The three lowest ¹P° levels of C⁴⁺, with all forces screened at κ = 0.2

Two electrons move in continuous space around a fixed nucleus of charge 6. In atomic units,
H = p₁²/2 + p₂²/2 − 6exp(−0.2r₁)/r₁ − 6exp(−0.2r₂)/r₂ + exp(−0.2r₁₂)/r₁₂.
The ¹P° sector has L = 1, odd parity and symmetry in the positions of 1 and 2. Its continuum starts at E∞, the screened 1s energy of C⁵⁺. Enclose its lowest levels E₁ ≤ E₂ ≤ E₃, relative to the binding energies Bₖ = E∞ − Eₖ, taking the bound on E₄ from a homotopy.

Bounds and the final ranges are rounded outwards (lower ends down, upper ends up), but Ritz values along the path to the nearest. Gaps, shortfalls and margins come from the printed numbers, unless stated otherwise.

The start. Dropping exp(−0.2r₁₂)/r₁₂ leaves H(0), two electrons in −6exp(−0.2r)/r. Counting nodes in interval arithmetic gives −16.82936209 ≤ E∞ ≤ −16.82936208. Every other orbital lies above −3.5, and twice that exceeds E∞, so below E∞ one electron stays in 1s. Screening raises a level by between 0 and 1.2:
orbital | Coulomb | screened ≥ | Coulomb + 1.2
2p | −4.5000 | −3.3943 | −3.3000
3p | −2.0000 | −1.0192 | −0.8000
4p | −1.1250 | −0.2948 | 0.0750
5p | −0.7200 | −0.0533 | 0.4800
There is no 6p level below −0.005.
Adding E∞, the lowest ¹P° levels of H(0) are at least −20.2237 (1s2p), −17.8486 (1s3p), −17.1242 (1s4p), −16.8827 (1s5p) and −16.8344 (all the rest).

The homotopy. H(t) = H(0) + t exp(−0.2r₁₂)/r₁₂ increases with t, so a lower bound on a level holds for all later t. Each step picks a t at which level j is still under the known bound ρ on level j + 1, and bounds level j by Temple's inequality, Eⱼ ≥ ⟨H⟩ − σ²/(ρ − ⟨H⟩), for a function of 129 terms with variance σ². It starts from H(0)'s level 5, and rounds each bound down:
t | known | ⟨H(t)⟩ | σ² | new
1 | E₅ ≥ −16.8344 | −16.83859 | 1.39e-5 | E₄ ≥ −16.842
So the index falls from 5 to 4, and that level's Ritz value at t = 1 is −16.8386.

The lowest Ritz values along the path, in the homotopy's space of 129 terms:
t | E₁ | E₂ | E₃ | E₄
0 | −20.2236 | −17.8485 | −17.1241 | −16.8826
0.25 | −19.8935 | −17.7314 | −17.0787 | −16.8683
0.5 | −19.5826 | −17.6219 | −17.0373 | −16.8562
0.75 | −19.2904 | −17.5199 | −16.9997 | −16.8463
1 | −19.0166 | −17.4253 | −16.9661 | −16.8386

Temple and Lehmann. Take the bound on E₄ as ρ = −16.842. No level lies between E₃ and ρ, so (H − E₃)(H + 16.842) ≥ 0. Any ψ with ⟨H⟩ < −16.842 and variance σ² then gives E₃ ≥ ⟨H⟩ − σ²/(−16.842 − ⟨H⟩). Temple's bound uses the third Rayleigh–Ritz function, and Lehmann's the function that maximizes the right-hand side, among
ψ = [w₂P(Ω) + w₁P(Ω − 2)] exp(−6r₁ − 0.96r₂) + w₂P(Ω − 2) exp(−9r₁ − 9r₂) + (1 ↔ 2),
where wⱼ = xⱼ + iyⱼ, and each P(n) is any polynomial of degree n in r₁, r₂, r₁₂ (absent for n < 0). The table gives the Ritz upper bound, that function's variance, the two lower bounds, and the gap from Lehmann to Ritz.
Ω | terms | Ritz | σ² | Temple | Lehmann | gap/B₃ | seconds
1 | 4 | 0.59 | 113 | – | – | – | 0.06
2 | 12 | −16.952 | 0.0623 | −17.52 | −17.09 | 1.0 | 0.2
3 | 28 | −16.959 | 0.0802 | −17.65 | −17.057 | 0.72 | 0.4
4 | 55 | −16.965 | 0.0205 | −17.14 | −16.990 | 0.18 | 0.9
5 | 96 | −16.9659 | 0.00468 | −17.004 | −16.9742 | 0.061 | 2
6 | 154 | −16.9660 | 6.59e-4 | −16.9714 | −16.9675 | 0.011 | 5
Up to Ω = 1 the Ritz value exceeds −16.842, so no lower bound is given. Interval arithmetic certifies −16.9675 ≤ E₃ ≤ −16.9660, and the upper bound gives the scale B₃ ≈ 0.1366.

A certificate of 10 terms:
ψ = (1 − 1.06r₂ + 0.165r₂² − 0.00181r₂r₁₂ + 0.0215r₂³ + 0.000177r₁₂³) w₂ exp(−6r₁ − 0.96r₂) + (−0.021r₂ + 0.0215r₁₂) w₁ exp(−6r₁ − 0.96r₂) + (1.56r₁ + 1.81r₁₂) w₂ exp(−9r₁ − 9r₂) + (1 ↔ 2)
has ⟨H⟩ ≈ −16.9562 and σ² ≈ 0.0120. Subtracting 0.0120/0.1142 gives E₃ ≥ −17.062, which is 0.70 B₃ short of the upper bound. Refitting without each term in turn, with unrounded coefficients, multiplies the shortfall by 1.3, 1.2, 1.0, 1.0, 1.0, 1.0, 1.0, 1.0, 1.1, 1.1.

Uncertified moments of three trial functions for E₃, where a cusp is the mean logarithmic slope of ψ at contact:
function | Ritz, Ω = 2 | Lehmann, Ω = 2 | Ritz, Ω = 6
⟨r₁⟩ = ⟨r₂⟩ | 3.189 | 3.182 | 2.958
⟨r₁₂⟩ | 6.132 | 6.119 | 5.671
⟨1/r₁₂⟩ | 0.2064 | 0.1856 | 0.2491
cusp in r₁ (Kato's value: −6) | −5.999 | −5.999 | −6.000

Level 2. The lower bound on E₃, rounded down, now serves as ρ = −16.968, with
ψ = [w₂P(Ω) + w₁P(Ω − 2)] exp(−6r₁ − 2.2r₂) + w₂P(Ω − 2) exp(−9r₁ − 9r₂) + (1 ↔ 2).
Ω | terms | Ritz | σ² | Temple | Lehmann | gap/B₂ | seconds
1 | 4 | −17.046 | 1.74 | −40 | −19.2 | 3.6 | 0.04
2 | 12 | −17.380 | 0.424 | −18.5 | −17.68 | 0.50 | 0.2
3 | 28 | −17.419 | 0.115 | −17.68 | −17.456 | 0.062 | 0.3
4 | 55 | −17.4246 | 0.0169 | −17.462 | −17.4287 | 0.0069 | 0.5
5 | 96 | −17.42522 | 0.00245 | −17.4306 | −17.42568 | 7.7e-4 | 2
6 | 154 | −17.4252789 | 2.34e-4 | −17.42580 | −17.425318 | 6.6e-5 | 4
At Ω = 2, by the unrounded values, Lehmann gives up about 0.011 in ⟨H⟩ to cut σ² from 0.424 to 0.123. So −17.425318 ≤ E₂ ≤ −17.4252789, and the upper bound gives the scale B₂ ≈ 0.5959.

A certificate of 9 terms:
ψ = (1 − 0.48r₂ + 0.21r₁₂ − 0.095r₁r₂ + 0.098r₁r₁₂ − 0.13r₁₂² − 0.29r₂³ + 0.034r₂r₁₂²) w₂ exp(−6r₁ − 2.2r₂) + (0.49r₁₂) w₂ exp(−9r₁ − 9r₂) + (1 ↔ 2)
has ⟨H⟩ ≈ −17.4094 and σ² ≈ 0.0391. Subtracting 0.0391/0.4414 gives E₂ ≥ −17.498, which is 0.12 B₂ short of the upper bound. Refitted without each term in turn, the shortfall grows by factors of 9.5, 2.6, 2.1, 1.2, 1.2, 1.8, 23, 1.3, 1.2.

What mattered for E₂. With the space at Ω = 5 restricted in one way at a time, the unrounded bounds lie this far from the unrounded Ritz value at Ω = 6, in units of B₂:
restriction | terms | Ritz above | Lehmann below
full space | 96 | 9.6e-5 | 6.7e-4
without exp(−9r₁ − 9r₂) | 76 | 2.4e-4 | 0.0056
no r₁₂ in P | 41 | 0.0025 | 0.18
even powers of r₁₂ in P | 60 | 6.6e-4 | 0.14
P linear in r₁₂ | 68 | 1.6e-4 | 0.022
P quadratic in r₁₂ | 84 | 9.8e-5 | 0.0021
only the factor w₂ | 76 | 1.1e-4 | 7.7e-4

Level 1. The lower bound on E₂, rounded down, now serves as ρ = −17.43, with
ψ = [w₂P(Ω) + w₁P(Ω − 2)] exp(−6r₁ − 4.2r₂) + w₂P(Ω − 2) exp(−9r₁ − 9r₂) + (1 ↔ 2).
Ω | terms | Ritz | σ² | Temple | Lehmann | gap/B₁ | seconds
0 | 1 | −17.46789 | 18.25 | −500 | −500 | 220 | 0.02
1 | 4 | −18.76748 | 3.53 | −21.5 | −20.0 | 0.56 | 0.04
2 | 12 | −18.98555 | 1.02 | −19.65 | −19.062 | 0.035 | 0.2
3 | 28 | −19.01353 | 0.163 | −19.12 | −19.0205 | 0.0032 | 0.3
4 | 55 | −19.01633 | 0.0177 | −19.028 | −19.01691 | 2.7e-4 | 0.5
5 | 96 | −19.016562 | 0.00158 | −19.01756 | −19.016613 | 2.3e-5 | 1
6 | 154 | −19.0165772 | 1.18e-4 | −19.016652 | −19.0165817 | 2.1e-6 | 3
At Ω = 2, by the unrounded values, Lehmann gives up about 0.036 in ⟨H⟩ to cut σ² from 1.02 to 0.170. So −19.0165817 ≤ E₁ ≤ −19.0165772, and the upper bound gives the scale B₁ ≈ 2.187.

A certificate of 8 terms:
ψ = (r₂ + 0.069r₁₂ − 0.27r₁r₂ + 0.22r₁r₁₂ + 0.55r₂³) w₂ exp(−6r₁ − 4.2r₂) + (0.21 − 0.22r₂) w₁ exp(−6r₁ − 4.2r₂) + (0.11) w₂ exp(−9r₁ − 9r₂) + (1 ↔ 2)
has ⟨H⟩ ≈ −18.9897 and σ² ≈ 0.140. Subtracting 0.140/1.5597 gives E₁ ≥ −19.080, which is 0.029 B₁ short of the upper bound. Refitted without each term in turn, the shortfall grows by factors of 21, 1.5, 2.0, 1.6, 6.0, 8.0, 3.0, 1.8.

Where the slack in E₁ is. By quadrature, each range of the larger distance holds these shares of the Ritz function's probability and variance:
max(r₁, r₂) | probability at Ω = 5 | σ² at Ω = 2 | σ² at Ω = 5
below 0.08 | < 0.1% | 6.8% | 27.1%
0.08 to 0.3 | 1.2% | 50.8% | 27.7%
0.3 to 1 | 52.3% | 28.1% | 16.2%
1 to 3 | 46.4% | 14.2% | 25.1%
above 3 | 0.1% | 0.1% | 3.9%

What the starting level buys:
start at t = 0 | steps in t | E₄ ≥ | margin over E₃'s upper bound, in B₃
E₄ ≥ −16.8827 | none | −16.8827 | 0.61
E₅ ≥ −16.8344 | 1 | −16.842 | 0.91

What follows. One unit of energy is about 27.211 eV, and the approximate values come from the lower ends. The last 2 columns show how far each lower bound falls short of the best upper one, divided by that level's scale.
k | Bₖ | ≈ Bₖ in eV | H(0) | Lehmann
1 | 2.1872151 to 2.1872197 | 59.5 | 0.55 | 2.1e-6
2 | 0.5959168 to 0.5959560 | 16.2 | 0.71 | 6.6e-5
3 | 0.1366 to 0.1382 | 3.72 | 1.2 | 0.011
The fourth ¹P° level is bound by at most 0.013.